The best order of 9 unequal ions in a linear harmonic trap

9 classical particles move on the x axis: 2 of kind A (charge q = 1, trap energy 0.5x²), 6 of kind B (charge q = 1, trap energy 1.5x²) and 1 of kind C (charge q = 2, trap energy 1.5x²). A pair at distance r adds qq′/r. Find the order in the ground state, and enclose its energy E₀.

Bounds, including the cost of other orders, are rounded outwards (lower ones down, upper ones up), and the closest rival's energy down and its slack up. Percentages come from the printed bounds.

Clusters first. Write each trap energy as kx²/2. The k total 23, so Lagrange's identity bounds the trap energy below by Σ_pairs kk′r²/46, and each pair can be minimized alone.
pair | number | energy | best r | minimum
AA | 1 | (1/46)r² + 1/r | 2.844 | 0.5275
AB | 12 | (3/46)r² + 1/r | 1.972 | 0.7607
AC | 2 | (3/46)r² + 2/r | 2.484 | 1.2076
BB | 15 | (9/46)r² + 1/r | 1.367 | 1.0971
BC | 6 | (9/46)r² + 2/r | 1.723 | 1.7416
So E₀ ≥ 38.97. The sum of a triple's three such pair energies has the minimum (certified as below) ABA 2.093 (×6), ACA 3.097 (×1), ABB 2.774 (×30), ABC 3.834 (×12), BBB 3.672 (×20), BBC 4.965 (×15). Each pair lies in 7 triples, and dividing the total by 7 gives E₀ ≥ 41.82. The 126 clusters of 4, divided by 21, give 44.06. The 126 clusters of 5, divided by 35, give 45.93.

In a fixed order each pair energy is convex in x′ − x, so it lies above its tangent at trial positions, a constant force qq′/r². The particles then decouple. With G the net force on one from the others, minimizing kx²/2 − Gx gives E ≥ E_trial − Σ (kx − G)²/(2k) for that whole order. Take ABBBBBBCA at −2.43, −1.5, −0.97, −0.5, −0.05, 0.41, 0.89, 1.63, 2.69. For each later particle, a row gives the distance, the pair energy and the force on that particle.
A₁ | 0.93, 1.075, 1.156 | 1.46, 0.685, 0.469 | 1.93, 0.518, 0.268 | 2.38, 0.42, 0.177 | 2.84, 0.352, 0.124 | 3.32, 0.301, 0.091 | 4.06, 0.493, 0.121 | 5.12, 0.195, 0.038
B₂ | 0.53, 1.887, 3.56 | 1, 1, 1 | 1.45, 0.69, 0.476 | 1.91, 0.524, 0.274 | 2.39, 0.418, 0.175 | 3.13, 0.639, 0.204 | 4.19, 0.239, 0.057
B₃ | 0.47, 2.128, 4.527 | 0.92, 1.087, 1.181 | 1.38, 0.725, 0.525 | 1.86, 0.538, 0.289 | 2.6, 0.769, 0.296 | 3.66, 0.273, 0.075
B₄ | 0.45, 2.222, 4.938 | 0.91, 1.099, 1.208 | 1.39, 0.719, 0.518 | 2.13, 0.939, 0.441 | 3.19, 0.313, 0.098
B₅ | 0.46, 2.174, 4.726 | 0.94, 1.064, 1.132 | 1.68, 1.19, 0.709 | 2.74, 0.365, 0.133
B₆ | 0.48, 2.083, 4.34 | 1.22, 1.639, 1.344 | 2.28, 0.439, 0.192
B₇ | 0.74, 2.703, 3.652 | 1.8, 0.556, 0.309
C₈ | 1.06, 1.887, 1.78
particle | G | kx | slack
A₁ | −2.444 | −2.43 | 9.8×10⁻⁵
B₂ | −4.59 | −4.5 | 0.0014
B₃ | −2.864 | −2.91 | 0.00035
B₄ | −1.408 | −1.5 | 0.0014
B₅ | 0.072 | −0.15 | 0.0082
B₆ | 0.981 | 1.23 | 0.010
B₇ | 2.584 | 2.67 | 0.0012
C₈ | 4.987 | 4.89 | 0.0016
A₉ | 2.682 | 2.69 | 3.2×10⁻⁵
The rows' pair energies sum to 4.039 + 5.397 + 5.52 + 5.292 + 4.793 + 4.161 + 3.259 + 1.887, and the trap adds 17.161. The minimum for ABBBBBBCA is therefore in [51.484, 51.509].

trial for ABBBBBBCA | lower | upper | gap/E₀
equal spacing 0.6 from −2.4, matched to the equilibrium | 30 | 55 | 49%
equilibrium rounded to 0.1 | 49.2 | 51.7 | 4.9%
equilibrium rounded to 0.01 | 51.484 | 51.509 | 0.049%
equilibrium rounded to 0.001 | 51.50699 | 51.50722 | 0.00045%
Measured from the final upper bound, the cluster bounds leave 24%, 19%, 14% and 11%.

The closest rival, AABBBBBBC, taken at −2.77, −1.97, −1.25, −0.74, −0.28, 0.17, 0.62, 1.12, 1.94, has the unbalanced forces 0.012, −0.011, 0.048, −0.073, 0.051, −0.219, 0.228, −0.078, 0.042, so it can't go below its energy less its slack, 51.686 − 0.020 = 51.666. Certifying all 128 orders (up to reflection) at their equilibria, in interval arithmetic, took 0.4 s. The table has the lowest 14 and the highest two.
rank | order | spacings | E, at least
1 | ABBBBBBCA | 0.93, 0.54, 0.47, 0.45, 0.45, 0.48, 0.75, 1.06 | 51.50720
2 | AABBBBBBC | 0.80, 0.72, 0.51, 0.46, 0.45, 0.46, 0.50, 0.82 | 51.685
3 | ABBBBBCBA | 0.93, 0.53, 0.47, 0.45, 0.45, 0.63, 0.65, 0.93 | 52.98
4 | ABBBBBBAC | 0.93, 0.53, 0.47, 0.45, 0.45, 0.47, 0.57, 0.74 | 53.04
5 | ABABBBBBC | 0.90, 0.49, 0.52, 0.46, 0.44, 0.45, 0.49, 0.82 | 53.47
6 | AACBBBBBB | 0.78, 0.85, 0.69, 0.47, 0.45, 0.45, 0.48, 0.56 | 53.54
7 | AABBBBBCB | 0.80, 0.72, 0.51, 0.46, 0.45, 0.46, 0.66, 0.68 | 53.61
8 | ABBBBCBBA | 0.93, 0.53, 0.47, 0.45, 0.59, 0.59, 0.53, 0.93 | 53.74
9 | ACBBBBBAB | 1.06, 0.74, 0.48, 0.45, 0.45, 0.47, 0.55, 0.51 | 53.92
10 | ABBBCBBBA | 0.93, 0.53, 0.47, 0.58, 0.58, 0.47, 0.53, 0.93 | 53.98
11 | ABBBBBABC | 0.93, 0.53, 0.47, 0.44, 0.44, 0.47, 0.46, 0.80 | 54.17
12 | ABBABBBBC | 0.91, 0.52, 0.44, 0.46, 0.44, 0.45, 0.49, 0.82 | 54.36
13 | AABCBBBBB | 0.79, 0.72, 0.63, 0.61, 0.45, 0.45, 0.48, 0.56 | 54.63
14 | AABBBBCBB | 0.79, 0.72, 0.50, 0.46, 0.45, 0.60, 0.60, 0.56 | 54.66
127 | BBBACABBB | 0.54, 0.46, 0.42, 0.56, 0.56, 0.42, 0.46, 0.54 | 62.86
128 | BBBAACBBB | 0.54, 0.45, 0.41, 0.43, 0.55, 0.55, 0.46, 0.54 | 62.93
The first equilibrium's energy is at most 51.50721. So 51.50720 ≤ E₀ ≤ 51.50721, and the ground state is ABBBBBBCA. Any inequivalent order costs at least 0.17 more, about 0.33% of E₀.